Lehmann's bounds on two ¹A₁ levels of LiHe₂H⁶⁺ (75° rhombus, R = 1.25 bohr)

Two electrons move in the continuum around fixed nuclei: Li, He(1), H and He(2) go round a rhombus of side R, whose angle at Li is 75°, where R = 1.25. In atomic units Ĥ = h₁ + h₂ + 1/r₁₂, with h = −∇²/2 − 3/r_Li − 2/r_He(1) − 1/r_H − 2/r_He(2). Energies omit the nuclear repulsion, 2·2/1.25 + 2·6/1.25 + 4/1.522 + 3/1.983 ≈ 16.941. The point group is C2v, with Li at (0, 0, 0.74), He(1) at (0, 0.76, −0.25), H at (0, 0, −1.24) and He(2) at (0, −0.76, −0.25). In the sector ¹A₁ (totally symmetric), the levels are E₀ ≤ E₁ ≤ …, with each multiplet counted once. Enclose the lowest few together.

Energy bounds are rounded outwards (lower ones and ρ down, upper ones up), and certified gaps are rounded up. The height above E₀ and its percentage come from the printed bounds.

The states of h below −1.59 are counted by the eigenvalues above 1 of its Birman–Schwinger kernel. Expanding that in 2024 Sturmians, with a bound on the rest, shows that eigenvalue number 29 is at most 0.96, so there are only 28: 12×a₁ + 7×b₂ + 6×b₁ + 3×a₂. Gaussian orbitals |i⟩ approximate those, and 2×b₁ + 5×a₁ + 3×b₂ + a₂ more allow for correlation. Bounds on their residuals prove h ≥ Σ eᵢ|i⟩⟨i| − 1.59(1 − P), where P projects on all 39. These are the main ones used below, with their radius about the centre of charge, their mean inverse distance from each kind of centre (which shows where they sit) and their e:

orbital | √⟨r²⟩ | ⟨1/r_Li⟩ | ⟨1/r_He(1)⟩ | ⟨1/r_H⟩ | e
1a₁ | 0.844 | 2.69 | 0.94 | 0.57 | −8.421
2a₁ | 0.986 | 1.32 | 1.30 | 0.92 | −6.405
1b₂ | 1.05 | 0.84 | 1.51 | 0.74 | −5.905
3a₁ | 1.4 | 0.71 | 0.88 | 1.45 | −4.034
4a₁ | 1.7 | 0.87 | 0.71 | 0.51 | −3.675
5a₁ | 1.7 | 0.78 | 0.74 | 0.56 | −3.114

Without repulsion a configuration has its bare energy, the sum of its e. A state with an electron outside P is only known to lie above −8.421 − 1.59 = −10.011, a ceiling on every bound from these orbitals. Bazley's projection restores part of the repulsion: by Cauchy–Schwarz, 1/r₁₂ is at least the operator that is (Q r₁₂ Q)⁻¹ on a set Q of configurations and 0 elsewhere, so that replacement lowers every level.

Alone in Q, a configuration is lifted by 1/⟨r₁₂⟩, which is less than its true ⟨1/r₁₂⟩, while the others stay at their bare energies. The lowest few are:

sector | configuration | bare | ⟨r₁₂⟩ | bare + 1/⟨r₁₂⟩ | ⟨1/r₁₂⟩
¹A₁ | (1a₁)² | −8.421 − 8.421 = −16.842 | 0.8252 | −15.63 | 1.67
¹A₁ | 1a₁ 2a₁ | −8.421 − 6.405 = −14.826 | 1.116 | −13.93 | 1.29
¹A₁ | (2a₁)² | −6.405 − 6.405 = −12.810 | 1.261 | −12.02 | 1.06
¹A₁ | 1a₁ 3a₁ | −8.421 − 4.034 = −12.455 | 1.781 | −11.89 | 0.735
¹A₁ | 1a₁ 4a₁ | −8.421 − 3.675 = −12.096 | 1.560 | −11.45 | 0.888
¹A₁ | (1b₂)² | −5.905 − 5.905 = −11.810 | 1.324 | −11.05 | 1.08
¹A₁ | 1a₁ 5a₁ | −8.421 − 3.114 = −11.535 | 1.705 | −10.95 | 0.753

That projection supplies a ρ ≤ Eₙ. Take the lowest n Ritz functions ψ of K correlated Gaussians, with upper bounds λ and residuals r = (Ĥ − λ)ψ. If their matrix of (Ĥ − x)(Ĥ − ρ) has k negative eigenvalues, then at least k levels lie between x and ρ, so Eₙ₋ₖ > x. That is Lehmann's bound. Even with half its kinetic energy, h is certified to stay above −14.3. So with T the electrons' kinetic energy and any s > 0, Ĥ + c ≥ (T + s)/2 for c = 28.6 + s/2. Dividing the product by Ĥ + c gives a weighted bound, in which (ρ + c)μ takes the place of ‖r‖² when x is near λ, for a certified μ ≥ 2⟨r|(T + s)⁻¹|r⟩. For comparison, "one by one" estimates the gap from applying that to single functions from the top down, each taking as its ρ the better of the result for the level above and Bazley's bound on it.

¹A₁ has 17·18/2 (a₁⊗a₁) + 10·11/2 (b₂⊗b₂) + 8·9/2 (b₁⊗b₁) + 4·5/2 (a₂⊗a₂) = 254 configurations. With Q made from the lowest orbitals:

orbitals | size of Q | E₀ ≥ | E₁ ≥ | E₂ ≥
1 | 1 | −15.631 | −14.826 | −12.810
2 | 3 | −15.580 | −13.830 | −12.455
3 | 4 | −15.573 | −13.818 | −12.455
4 | 5 | −15.569 | −13.818 | −12.455
6 | 12 | −15.543 | −13.783 | −11.997
9 | 21 | −15.534 | −13.766 | −11.990
13 | 34 | −15.526 | −13.756 | −11.976
28 | 133 | −15.512 | −13.735 | −11.965
33 | 190 | −15.490 | −13.704 | −11.954
39 | 254 | −15.442 | −13.655 | −11.936

Take n = 2, ρ = −11.936, s = 5 and c = 31.1. In brackets is each Ritz value's gap to its weighted lower bound, with both rounded outwards:

K | λ₀ | λ₁ | seconds
8 | −15.272 (0.873) | −13.425 (2.275) | 0.2
16 | −15.332 (0.316) | −13.510 (0.927) | 0.5
32 | −15.351 (0.067) | −13.545 (0.226) | 1.1
64 | −15.355 (0.012) | −13.553 (0.039) | 4.1
128 | −15.3565 (0.0017) | −13.5542 (0.0056) | 12
256 | −15.35666 (0.00019) | −13.55439 (0.00068) | 49

At K = 256, the certified gaps compare with the estimates from the matrix's diagonal alone:

level | ‖r‖²/(ρ − λ) | unweighted gap | μ(ρ + c)/(ρ − λ) | weighted gap | one by one
E₀ | 0.624/3.42066 ≈ 0.18 | 0.19 | 3.19×10⁻⁵·19.164/3.42066 ≈ 0.00018 | 0.00019 | 0.00031
E₁ | 0.673/1.61839 ≈ 0.42 | 0.42 | 5.69×10⁻⁵·19.164/1.61839 ≈ 0.00067 | 0.00068 | 0.00067

level | leading configurations (uncertified) | best enclosure | height above E₀
E₀ | (1a₁)² 93%, 1a₁ 2a₁ 5% | [−15.35685, −15.35666] | —
E₁ | 1a₁ 2a₁ 91% | [−13.55507, −13.55439] | [1.80159, 1.80246] (±0.024%)